Young-diagram inequalities for an SU(4) strip with three sites, one square and three pentagons per cell

For each n ∈ ℤ, the sites aₙ, bₙ and cₙ have four states (colours), P swaps two sites, and

H = Σₙ [P(aₙ, cₙ) + P(cₙ, bₙ₊₁) + P(aₙ, aₙ₊₁) + P(bₙ, bₙ₊₁) + P(bₙ, aₙ₊₁)].

Bound the ground-state energy per cell, e, in exact rationals.

Bounds are rounded outwards (lower ones down, upper ones up), but values after ≈ are rounded to the nearest. The gap and percentages come from the printed bounds.

Averaged over n, let x = ⟨P(aₙ, cₙ) + P(cₙ, bₙ₊₁)⟩/2, y = ⟨P(aₙ, aₙ₊₁) + P(bₙ, bₙ₊₁)⟩/2 and z = ⟨P(bₙ, aₙ₊₁)⟩, so that e = 2x + 2y + z. A block here is two groups of sites, with one coupling inside each and one between them. The sum P(A) of all swaps in a group equals Σ(column − row) over the boxes of its Young diagram, which has at most four rows and is written by row lengths. The swaps across are P(A; B) = P(A ∪ B) − P(A) − P(B), and α⊗β → γ gives the diagrams of A, B and A ∪ B. A block's lowest level, averaged over its images under the lattice's symmetries, is a linear inequality on the means, and a linear program combines these.

Single bonds give x ≥ −1, y ≥ −1 and z ≥ −1, so e ≥ −2 − 2 − 1 = −5. Such blocks of three or four gain nothing in x, y and z alone.

Blocks of five sites:
- P(a₁, b₁, c₂, a₃; a₂) is least for [211]⊗[1] → [2111], at −5 + 2 = −3, so x + 2y + z ≥ −3 (the last optimum had −4).
Then e = x + (x + 2y + z) ≥ −1 − 3 = −4. An optimal point is x = −1, y = −1, z = 0. Such blocks of six gain nothing in x, y and z alone.

Bring in the uncoupled p = ⟨P(bₙ, cₙ) + P(cₙ, aₙ₊₁)⟩/2, which must cancel in the end:
- P(b₁, c₁, c₂, a₃; a₂, b₂) is least for [211]⊗[2] → [2211], at −5 + 2 − 1 = −4, tied with [22]⊗[11] → [2211], [22]⊗[2] → [222] and [31]⊗[11] → [3111], so x + y + z + p ≥ −2.
- 2P(c₁, a₂; a₁) − P(c₁, a₂) is least for [11]⊗[1] → [111], at 2(−3 + 1) − (−1) = −3, tied with [2]⊗[1] → [21], so 2x + 2y − p ≥ −3.
Then e = (2/3)(x + y + z + p) + (2/3)(2x + 2y − p) + (1/3)z ≥ −4/3 − 2 − 1/3 = −11/3 ≈ −3.6667. An optimal point is x = −2/3, y = −2/3, z = −1, p = 1/3.

Bring in the uncoupled q = ⟨P(aₙ, bₙ)⟩ and r = ⟨P(aₙ, bₙ₊₁)⟩, which must cancel in the end:
- P(a₁, b₁, b₂, c₂, a₃; a₂) is least for [221]⊗[1] → [2211], at −5 + 2 = −3, tied with [311]⊗[1] → [3111], so x + 2y + z + q ≥ −3.
- 2P(a₁, b₂; c₁) − P(a₁, b₂) is least for [11]⊗[1] → [111], at 2(−3 + 1) − (−1) = −3, tied with [2]⊗[1] → [21], so 4x − r ≥ −3.
- 2P(a₁, b₁; a₂) − P(a₁, b₁) is least for [11]⊗[1] → [111], at 2(−3 + 1) − (−1) = −3, tied with [2]⊗[1] → [21], so 2y + 2z − q ≥ −3.
- 2P(a₁, b₁, a₃; a₂, b₂) − P(a₂, b₂) is least for [111]⊗[2] → [2111], at 2(−5 + 3 − 1) − 1 = −7, tied with [21]⊗[11] → [2111] and [21]⊗[2] → [221], so 6y + 4z − q + 2r ≥ −7.
Then e = (4/13)(x + y + z + p) + (2/13)(x + 2y + z + q) + (4/13)(2x + 2y − p) + (3/13)(4x − r) + (1/26)(2y + 2z − q) + (3/26)(6y + 4z − q + 2r) ≥ −8/13 − 6/13 − 12/13 − 9/13 − 3/26 − 21/26 = −47/13 ≈ −3.6154. An optimal point is x = −9/13, y = −9/13, z = −11/13, p = 3/13, q = −1/13, r = 3/13.

All two-group blocks of up to six among seven consecutive sites (ordered a₁, b₁, c₁, a₂, …), with 12 unknowns, give e ≥ −39/11 ≈ −3.5455 from 7 inequalities, a separate certificate that is not printed. The uncoupled p, q and r were picked with hindsight, by trying subsets of the means in this program's certificate.

From above, take products of antisymmetrized blocks. A swap is −1 inside one, and between blocks its mean is the chance of equal colours. Periods of 1, 2, 3 and 4 cells were searched.
- Single sites, repeated every two cells: give colour 1 to a₁, b₁, colour 2 to c₁, a₂ and colour 3 to b₂, c₂. Then x = 0, y = 0 and z = 0, so e ≤ 0.
- Pairs, repeated every three cells: antisymmetrize a₁c₁ in colours {1, 2}, a₂a₃ in colours {3, 4}, b₂b₃ in colours {3, 4} and c₃b₄ in colours {1, 2}; give colour 1 to c₂. Then x = (−2×1 + 4×0)/6 = −1/3, y = (4×0 − 2×1)/6 = −1/3 and z = (2×0 + 1/2)/3 = 1/6, so e ≤ −7/6 ≈ −1.1667.
- Up to four sites, repeated every four cells: antisymmetrize a₁c₁a₂c₂ in a singlet, b₂a₃b₃a₄ in a singlet and c₃b₄c₄b₅ in a singlet. Then x = (−4×1 + 4×1/4)/8 = −3/8, y = (−4×1 + 4×1/4)/8 = −3/8 and z = (2×1/4 − 2×1)/4 = −3/8, so e ≤ −15/8 = −1.875.

Numerically, weighted clusters of 8 sites certify e ≥ −3.298 (0.6 s for the best cluster tried), and a matrix-product state of bond dimension 32 certifies e ≤ −2.457 (10 s). The gap between the rational bounds −39/11 (from all two-group blocks) and −15/8 is 1.67, about 45% of the best upper bound's depth below the infinite-temperature energy of 1.25.

The matrix-product state has x = −0.719, y = −0.380, z = −0.260, p = 0.131, q = 0.693 and r = −0.190 (uncertified).

With coupling J on the z bonds, e = 2x + 2y + Jz. Leaving out the uncoupled pairs, the inequalities above give:

J | optimal x, y, z | e ≥
0 to 1 | −1, −1, 0 | −4
1 to 4 | −1, −1/2, −1 | −3 − J